Energy bounds for the spin-½ Ising–Heisenberg chain with Thue–Morse bonds

An infinite chain has spins Sₙ of length ½ (ħ = 1). A bond of type A adds SᶻₙSᶻₙ₊₁ to H, and one of type B adds 0.25 Sₙ·Sₙ₊₁. The letters are those of the infinite word that A → AB, B → BA generates. Bound the ground-state energy per site, e.

Bounds are rounded outwards (lower ones down, upper ones up). Gaps come from the printed bounds.

The word begins ABBABAABBAABABBABAABABBA. The letter counts transform by [[1, 1], [1, 1]], with leading eigenvalue 2, so A and B have frequencies 1/2 and 1/2. Counting longer words in the substituted ones gives theirs likewise. Share each term equally among the windows of three spins that hold it. H is the sum of the windows' operators, so e is at least the mean of their lowest levels.

bonds | frequency | operator | lowest level
AA | 1/6 | 0.5 Sᶻ₁Sᶻ₂ + 0.5 Sᶻ₂Sᶻ₃ | −0.25
AB | 1/3 | 0.5 Sᶻ₁Sᶻ₂ + 0.125 S₂·S₃ | −(1 + 2√5)/32 ≈ −0.171004
BA | 1/3 | 0.125 S₁·S₂ + 0.5 Sᶻ₂Sᶻ₃ | −(1 + 2√5)/32 ≈ −0.171004
BB | 1/6 | 0.125 S₁·S₂ + 0.125 S₂·S₃ | −0.125

So e ≥ −0.1766.

On four spins equal shares give −0.1766. Shares may depend on the word, if they still add up along the chain. These optimized and rounded ones do better:

bonds | frequency | operator | lowest level
AAB | 1/6 | 0.65 Sᶻ₂Sᶻ₃ + 0.05 S₃·S₄ | −(1 + √173)/80 ≈ −0.1769
ABA | 1/6 | 0.35 Sᶻ₁Sᶻ₂ + 0.15 S₂·S₃ + 0.35 Sᶻ₃Sᶻ₄ | −(3 + 2√58)/80 ≈ −0.2279
ABB | 1/6 | 0.35 Sᶻ₁Sᶻ₂ + 0.15 S₂·S₃ + 0.05 S₃·S₄ | −0.1679
BAA | 1/6 | 0.05 S₁·S₂ + 0.65 Sᶻ₂Sᶻ₃ | −(1 + √173)/80 ≈ −0.1769
BAB | 1/6 | 0.05 S₁·S₂ + 0.3 Sᶻ₂Sᶻ₃ + 0.05 S₃·S₄ | −(1 + √13)/40 ≈ −0.1151
BBA | 1/6 | 0.05 S₁·S₂ + 0.15 S₂·S₃ + 0.35 Sᶻ₃Sᶻ₄ | −0.1679

So e ≥ −0.1721.

On five spins equal shares give −0.1726. These optimized and rounded ones do better:

bonds | frequency | operator | lowest level
AABA | 1/12 | 0.9 Sᶻ₂Sᶻ₃ + 0.1 S₃·S₄ + 0.1 Sᶻ₄Sᶻ₅ | −(1 + 2√26)/40 ≈ −0.2800
AABB | 1/12 | Sᶻ₂Sᶻ₃ + 0.2 S₃·S₄ + 0.05 S₄·S₅ | −0.3358
ABAA | 1/12 | 0.1 Sᶻ₁Sᶻ₂ + 0.15 S₂·S₃ + 0.9 Sᶻ₃Sᶻ₄ | −(3 + 2√109)/80 ≈ −0.2985
ABAB | 1/12 | 0.1 Sᶻ₁Sᶻ₂ + 0.1 S₂·S₃ + 0.4 Sᶻ₃Sᶻ₄ + 0.05 S₄·S₅ | −(5 + 2√21)/80 ≈ −0.1771
ABBA | 1/6 | 0 | 0
BAAB | 1/6 | 0 | 0
BABA | 1/12 | 0.05 S₁·S₂ + 0.4 Sᶻ₂Sᶻ₃ + 0.05 S₃·S₄ + 0.1 Sᶻ₄Sᶻ₅ | −(2 + 3√2)/40 ≈ −0.1561
BABB | 1/12 | 0.05 S₁·S₂ + 0.5 Sᶻ₂Sᶻ₃ + 0.15 S₃·S₄ + 0.05 S₄·S₅ | −0.2190
BBAA | 1/12 | 0.05 S₁·S₂ + 0.2 S₂·S₃ + Sᶻ₃Sᶻ₄ | −0.3358
BBAB | 1/12 | 0.05 S₁·S₂ + 0.15 S₂·S₃ + 0.5 Sᶻ₃Sᶻ₄ + 0.05 S₄·S₅ | −0.2190

So e ≥ −0.1685.

From above, cut the chain into blocks in symmetrized ground states, so that cut bonds average to zero. For example, open blocks have ground energies −0.250 for A, −0.188 for B, −0.592 for AAB, −0.578 for ABA, −0.468 for ABB and −0.479 for BAB. Optimized cuts give e ≤ −0.109 for blocks of up to 2 spins, −0.140 for 4, −0.151 for 6, −0.155 for 8, −0.1581 for 10, −0.1597 for 12 and −0.1605 for 14. With up to six, the main blocks are BABAA (43% of the spins), ABBAA (18%) and BAABA (12%). After 10 substitutions A and B become blocks of 1024 and 1024 spins that tile the chain with the frequencies of A and B. On them, matrix-product states of bond dimension 16 have energies of at most −170.57 and −170.70, so the mean energy over the mean length gives e ≤ −0.16663.

In the optimized lower bounds below, each window may pass to the next any operator on their common spins, which can beat the shares printed above. A gap is the distance to −0.16663, as a fraction of |e| ≈ 0.16663.

spins | words | equal shares | gap | optimized | gap | time
3 | 4 | −0.1766 | 6.0% | −0.1766 | 6.0% | 0.1 s
4 | 6 | −0.1766 | 6.0% | −0.1708 | 2.5% | 0.3 s
5 | 10 | −0.1726 | 3.6% | −0.16741 | 0.47% | 0.9 s
6 | 12 | −0.1716 | 3.0% | −0.16678 | 0.090% | 2 s

Hence −0.16678 ≤ e ≤ −0.16663. The lower bound comes from the optimized windows of six spins in this table, by a separate certificate that is not printed.